Two-electron density-matrix bounds for sextet CrF at 2.6 Å, (7e, 7o)

The bond is stretched from 1.76 to 2.6 Å. H is the Coulomb Hamiltonian of 7 electrons in the 7 natural orbitals of a ⁶A₁ CASSCF/cc-pVDZ solution, with 13 inner orbitals (7 a₁, 3 b₁, 3 b₂) kept full. This finite model is defined by its integrals in double precision, and its lower bounds say nothing about the continuum.

Orbitals (C2v labels; outer means beyond the valence shells):
1 (a₁): F 2pσ
2 (a₁): Cr 4sσ
3 (a₁), 4 (a₂): Cr 3dδ
5 (b₁), 6 (b₂): Cr 3dπ
7 (a₁): outer σ

The determinant Φ with occupations |2111110⟩ and unpaired spins up lies at −1142.7516 hartree. E is H's lowest sextet eigenvalue, in millihartree (mEh) from there, and −E will be called the correlation energy. How closely does each positivity condition bound E, and what does it forbid?

Energy bounds are rounded outwards (lower ones down, upper ones up). The gaps and percentages that follow come from the printed numbers, and are rounded up where marked ≤.

⟨H⟩ is linear in the one- and two-electron density matrices (the moments), so its minimum under conditions that every state obeys is a lower bound, here certified in interval arithmetic. The minimizing moments are called the optimum. With annihilators a, occupations n = a†a and their total N, ⟨B†B⟩ ≥ 0 for any linear combination B of monomials aa (D), a†a† (Q) or a†a (G). With S_z = S = 5/2, the sum rules are ⟨X(N↑ − 6)⟩ = ⟨X(N↓ − 1)⟩ = ⟨XS₊⟩ = 0 for X = 1 or a†a. They fix 15 ↑↑, 6 ↑↓ and 0 ↓↓ electron pairs, and 0, 6 and 15 hole pairs. The 513 distinct moments fill blocks of these sizes.
operators | A₁ | A₂ | B₁ | B₂
D, Q, ΔS_z = 0 | 19 | 10 | 10 | 10
D, Q, ΔS_z = ±1 | 6 | 5 | 5 | 5
G, ΔS_z = 0 | 38 | 20 | 20 | 20
G, ΔS_z = ±1 | 19 | 10 | 10 | 10

H couples Φ by V = 185 mEh to a function with occupations |0111112⟩ that lies Δ = 1589 above it, so those two alone reach about Δ/2 − √(V² + Δ²/4) = −21. Full CI (18 ⁶A₁ functions) gives a state Ψ with the leading weights |2111110⟩ 0.985, |0111112⟩ 0.013, |0211111⟩ 0.0014, |1011112⟩ 0.00034 and occupations 1.970, 1.001, 1.000, 1.000, 1.000, 1.000, 0.029. Ψ proves E ≤ −23.8705 and is numerically exact, so a lower bound's gap to that is its own slack.

In the ladder, Pauli caps each spin orbital at one electron. An eigenvalue is the least value of a condition's mean square over B with coefficients of norm 1, and the last column has those below −10⁻⁵ of the next two conditions, at each optimum.
conditions | E ≥ | gap | gap over −E | seconds | eigenvalues
D | −3771 | 3747.1295 | 15698% | 0.1 | Q −2.5, G −8.9
D+Pauli | −1517 | 1493.1295 | 6255% | 0.1 | Q −1.0, G −4.3
DQ | −24.266 | 0.3955 | 1.7% | 0.2 | G −0.0057
DG | −23.8706 | 0.0001 | ≤ 0.00042% | 0.2 | –
DQG | −23.8706 | 0.0001 | ≤ 0.00042% | 0.3 | –

D alone lets orbital 1 [F 2pσ] hold 3.18 electrons, and Pauli closes 60% of the D gap.

The D+Pauli optimum violates Q, for example on orbitals 3, 4 [Cr 3dδ]. For B = a†₃↑a†₄↑, B†B = (1−n₃↑)(1−n₄↑) = 1 − n₃↑ − n₄↑ + n₃↑n₄↑ has the rounded mean 0.000 in Ψ, but −1.000 in that optimum. In all, Q closes 99.97% of the D+Pauli gap. Imposing this inequality alone gives E ≥ −1504, or 0.9% of the gain from Q. All of Q on these 2 orbitals gives E ≥ −1504, or 0.9% of that gain.

The DQ optimum violates G, for example on orbital 7 [outer σ]. For B = a†₇↑a₇↓, B†B = (1−n₇↑)n₇↓ = n₇↓ − n₇↑n₇↓ has the rounded mean 0.000 in Ψ, but −0.004 in that optimum. In all, G closes 99.97% of the DQ gap. Imposing this inequality alone gives E ≥ −23.9555, or 79% of the gain from G.

The optima's moments, here and above, are uncertified. In this selection, n with no arrow counts both spins, and S is an orbital's spin.
rounded mean of | Ψ | DQG | DQ
n₁ | 1.970 | 1.970 | 1.970
n₂ | 1.001 | 1.001 | 1.002
n₃, n₄, n₅, n₆ | 1.000 | 1.000 | 1.000
n₇ | 0.029 | 0.029 | 0.028
a†₇↑a†₇↓a₁↓a₁↑ | −0.115 | −0.115 | −0.118
S₃·S₄ | 0.250 | 0.250 | 0.250
S₂·S₃ | 0.249 | 0.249 | 0.247

So −23.8706 ≤ E ≤ −23.8705.